Free energy of the spin-½ transverse-field Ising model on the Lieb lattice with two types of bond at T = 3/2

The infinite Lieb lattice has sites A, B and C in each cell (x,y). With a bare letter meaning cell 0, the bonds of type 1 are the translates of A–B and A–C; those of type 2 are the translates of A–B(−1,0) and A–C(0,−1). Each site has Pauli matrices X, Y, Z, and H is the sum of −XᵢXⱼ over bonds of type 1, (1/2) XᵢXⱼ over bonds of type 2 and −2 Zᵢ over sites. Bound f = −T ln tr e^(−H/T) per site.

Bounds are rounded outwards (lower ones down, upper ones up). Gaps and their scale Δ come from the printed numbers, and Δ is rounded up.

Cover the lattice with copies of a tile of N sites. The product of their Gibbs states gives Nf ≤ −T ln tr e^(−H_tile/T) + ⟨cut bonds⟩ (Gibbs–Bogoliubov). For a lower bound, put bonds related by H's symmetries in one class, and divide each coupling in the tile by the share of its class that the tiles keep. H is then the mean of that tiling's symmetric images, and as f is concave in H, Nf is at least the scaled tile's free energy.

The tile 1 = A, 2 = B, 3 = C has these levels.
even number of ↓: on ↑↑↑, ↑↓↓, ↓↑↓, ↓↓↑, [−6, 0, −1, −1; 0, 2, −1, −1; −1, −1, 2, 0; −1, −1, 0, 2] gives −6.250, 0.727, 2, 3.523
odd number of ↓: on ↑↑↓, ↑↓↑, ↓↑↑, ↓↓↓, [−2, 0, −1, −1; 0, −2, −1, −1; −1, −1, −2, 0; −1, −1, 0, 6] gives −3.523, −2, −0.727, 6.250
With them unrounded, the trace is e^(4.1665) + e^(2.349) + e^(4/3) + e^(0.48) + e^(−0.48) + … ≈ 81.37, and the cut bonds average zero, so f ≤ −2.1995. It lacks a class of bond, and so gives no lower bound.

These are the bounds from the tiles found to keep the most squared coupling, with times that leave out that search.
N | bonds kept | f ≥ | f ≤ | time
3 | 2 of 4 | – | −2.1995 | <0.01 s
6 | 5 of 8 | −2.2982 | −2.2061 | 0.01 s
9 | 8 of 12 | −2.2762 | −2.2084 | 0.1 s

Now order the sites by y, then x, then letter. Give each a shield, a few earlier sites, and let h be its bonds to earlier sites plus its field. By strong subadditivity, f is at least the mean over sites of ⟨h⟩ − T[S(site and shield) − S(shield)]. Each term alone is at least −T ln λmax(R), where R is e^(−h/T) traced over the site.
A has the earlier neighbours B(−1,0), C(0,−1), and R has eigenvalues 4.057 (×2), 4.665 (×2). Its shield then grows by C(1,−1), C(−1,0).
B has the earlier neighbour A, and R = 4.665. Its shield then grows by C(1,−1), C(2,−1), C(3,−1).
C has the earlier neighbour A, and R = 4.665. Its shield then grows by C(−1,0), C(−2,0), B.
So −(1/2) ln(4.665 × 4.665 × 4.665) gives f ≥ −2.32. The Markov entropy decomposition instead minimizes that mean over density matrices that agree wherever their images under H's symmetries overlap, with shields grown to k sites. Its gap to the best tiling's f ≤ −2.2084 is given relative to Δ = 1.19, the most that the best lower bound lets f lie below −T ln 2.
k | unknown averages | f ≥ | gap/Δ | time
1 | 16 | −2.2437 | 3.0% | 0.2 s
2 | 39 | −2.2338 | 2.1% | 0.1 s
3 | 170 | −2.2301 | 1.8% | 0.2 s
4 | 743 | −2.2287 | 1.7% | 2 s

These are some uncertified averages in the density matrices that attain those bounds, with a dash where none of them holds the sites.
average | k = 1 | k = 2 | k = 4
⟨XX⟩ on A, B | 0.321 | 0.317 | 0.305
⟨XX⟩ on A, B(−1,0) | −0.253 | −0.208 | −0.174
⟨Z⟩ on A | 0.767 | 0.765 | 0.775
⟨Z⟩ on B | 0.803 | 0.815 | 0.819
⟨XX⟩ on B(−1,0), C(0,−1) | 0.442 | 0.179 | 0.041
⟨XX⟩ on A, C(1,−1) | – | 0.369 | 0.027
⟨XX⟩ on C, C(−1,0) | – | 0 | −0.014
⟨XX⟩ on A, C(−1,0) | – | 0 | −0.026

For comparison, the high-temperature series −T ln 2 − (29/12)T⁻¹ + (721/288)T⁻³ is no bound. It is set beside the bounds on f here.
T | k = 3 ≥ | tiles ≤ | series
6 | −4.551 | −4.542 | −4.550
3 | −2.809 | −2.793 | −2.792
3/2 | −2.231 | −2.208 | −1.909
3/4 | −2.132 | −2.098 | 2.192
3/8 | −2.144 | −2.090 | 40.769